Is there a gap in a qutrit chain with the moves 02 ↔ 10, 11 ↔ 12 and 21 ↔ 22?

Each site of an infinite chain has the states |0⟩, |1⟩, |2⟩, and H = Σhᵢ, where hᵢ acts on 2 consecutive sites as P₁ + P₂ + P₃ + (1/2)P₄, with orthogonal projectors on
P₁: 2|02⟩ − |10⟩
P₂: |11⟩ − 3|12⟩
P₃: 2|21⟩ − |22⟩
P₄: |20⟩
Bound Δ, the infimum of the positive spectrum over all finite defects and domain walls between zero-energy states.

All bounds are rounded outwards (lower ones down, upper ones up). The percentage width comes from the printed bounds, as does the percentage after “at least”, which is rounded down.

The moves conserve the count N(1) + N(2). Up to period 3, the repeating pattern on which no term acts is 0.

Upper bounds. H maps a finite defect in such patterns only to other shapes and positions of it, and any positive level among these is at least Δ. A search of hundreds of defects for low levels gave these examples:
- …000 201 000…, …000 1001 000…, …000 2002 000… and …000 10002 000… form a closed class, which stays in place. On it 10H = [[15,−4,−4,0], [−4,4,0,−4], [−4,0,26,−4], [0,−4,−4,15]]. Here the lowest level is (15 − √185)/10 ≤ 0.1399.
- …000 1 000… and …000 2 000… form a closed class, which stays in place. On it 10H = [[2,−4], [−4,13]]. Here the lowest level is (15 − √185)/20 ≤ 0.0699265.

On 3 sites, h₁+h₂ splits the strings on which it acts into connected classes:
002 010 (and 1 more with this spectrum): [[4,−2], [−2,1]]/5, eigenvalues 0, 1
020 100: [[13,−4], [−4,2]]/10, characteristic polynomial 10x² − 15x + 1, eigenvalues (15 − √185)/20, (15 + √185)/20
021 022 101 102 110 120: [[16,−4,−4,0,0,0], [−4,10,0,−4,0,0], [−4,0,2,0,0,0], [0,−4,0,10,−4,0], [0,0,0,−4,3,−3], [0,0,0,0,−3,14]]/10, eigenvalues 0.0238, 0.0873, 0.648, 1.31, …
111 112 121 122: [[2,−3,−3,0], [−3,10,0,−3], [−3,0,17,−4], [0,−3,−4,11]]/10, characteristic polynomial 200x⁴ − 800x³ + 1000x² − 400x + 9, eigenvalues 0.0239, 0.783, 1.22, 1.98
200 (and 1 more with this spectrum): 1/2
202 210 220: [[13,−4,0], [−4,10,−4], [0,−4,7]]/10, characteristic polynomial (x − 1)(100x² − 200x + 59), eigenvalues (10 − √41)/10, 1, (10 + √41)/10
211 212 221 222: [[9,−3,−4,0], [−3,17,0,−4], [−4,0,10,−4], [0,−4,−4,4]]/10, characteristic polynomial 25x⁴ − 100x³ + 125x² − 50x + 2, eigenvalues 0.0449, 0.704, 1.30, 1.96

Lower bounds. Let εₘ be the least nonzero level of m consecutive terms with open ends. Terms more than 1 apart commute, so their products are ≥ 0, and ‖h‖ ≤ 1. Squaring the block and adding its translates, as Knabe did, then gives Δ ≥ (mεₘ − 1)/(m − 1), which no length below makes positive. More flexibly, a semidefinite program makes Σᵢⱼhᵢhⱼ/(m − |i − j|) − γΣhᵢ/m + Y⊗1 − 1⊗Y ≥ 0 on the block, where Y acts on the excited states of m − 1 terms, within each class of strings that they connect. Over all translates Y cancels and only distant products are missing, so H² ≥ γH and Δ ≥ γ.
m | largest matrix | εₘ ≥ | in the class of | unknowns in Y | γ | seconds
2 | 6 | 0.0238 | 021 | 4 | fails (≈ −0.93) | 0.03
3 | 16 | 0.0238 | 0021 | 54 | 0.0699264 | 0.1
4 | 40 | 0.0238 | 00021 | – | not run | 0.03
5 | 104 | 0.0238 | 000021 | – | not run | 0.07
6 | 304 | 0.0238 | 0000021 | – | not run | 0.3

What mattered at m = 3. Each version of that inequality is limited by a worst block state (uncertified), whose products at distance 0, 1, … add up to about the best γ, in units of its energy. With Y = 0 it has ≈0, 50, 50% of its energy on successive terms, whereas Y forces equal shares.
version | % of its energy in the leading parts of h | products by distance | γ
Y = 0 | P₂: 53, P₃: 47 | 1.000, −1.464, ≈0 | none
no products beyond distance 1 | P₁: 42, P₃: 34, P₄: 16, P₂: 8 | 0.922, −0.955 | none
full | P₄: 68, P₁: 32 | 0.6581, −0.5882, ≈0 | 0.0699264

So 0.0699264 ≤ Δ ≤ 0.0699265, a width of under 0.001% of the upper bound. The level ε₆ ≤ 0.0239, with ≈0, ≈0, ≈0, ≈0, 34, 66% of its energy on successive terms, lies at least 65% below Δ: the ends put it inside the bulk gap.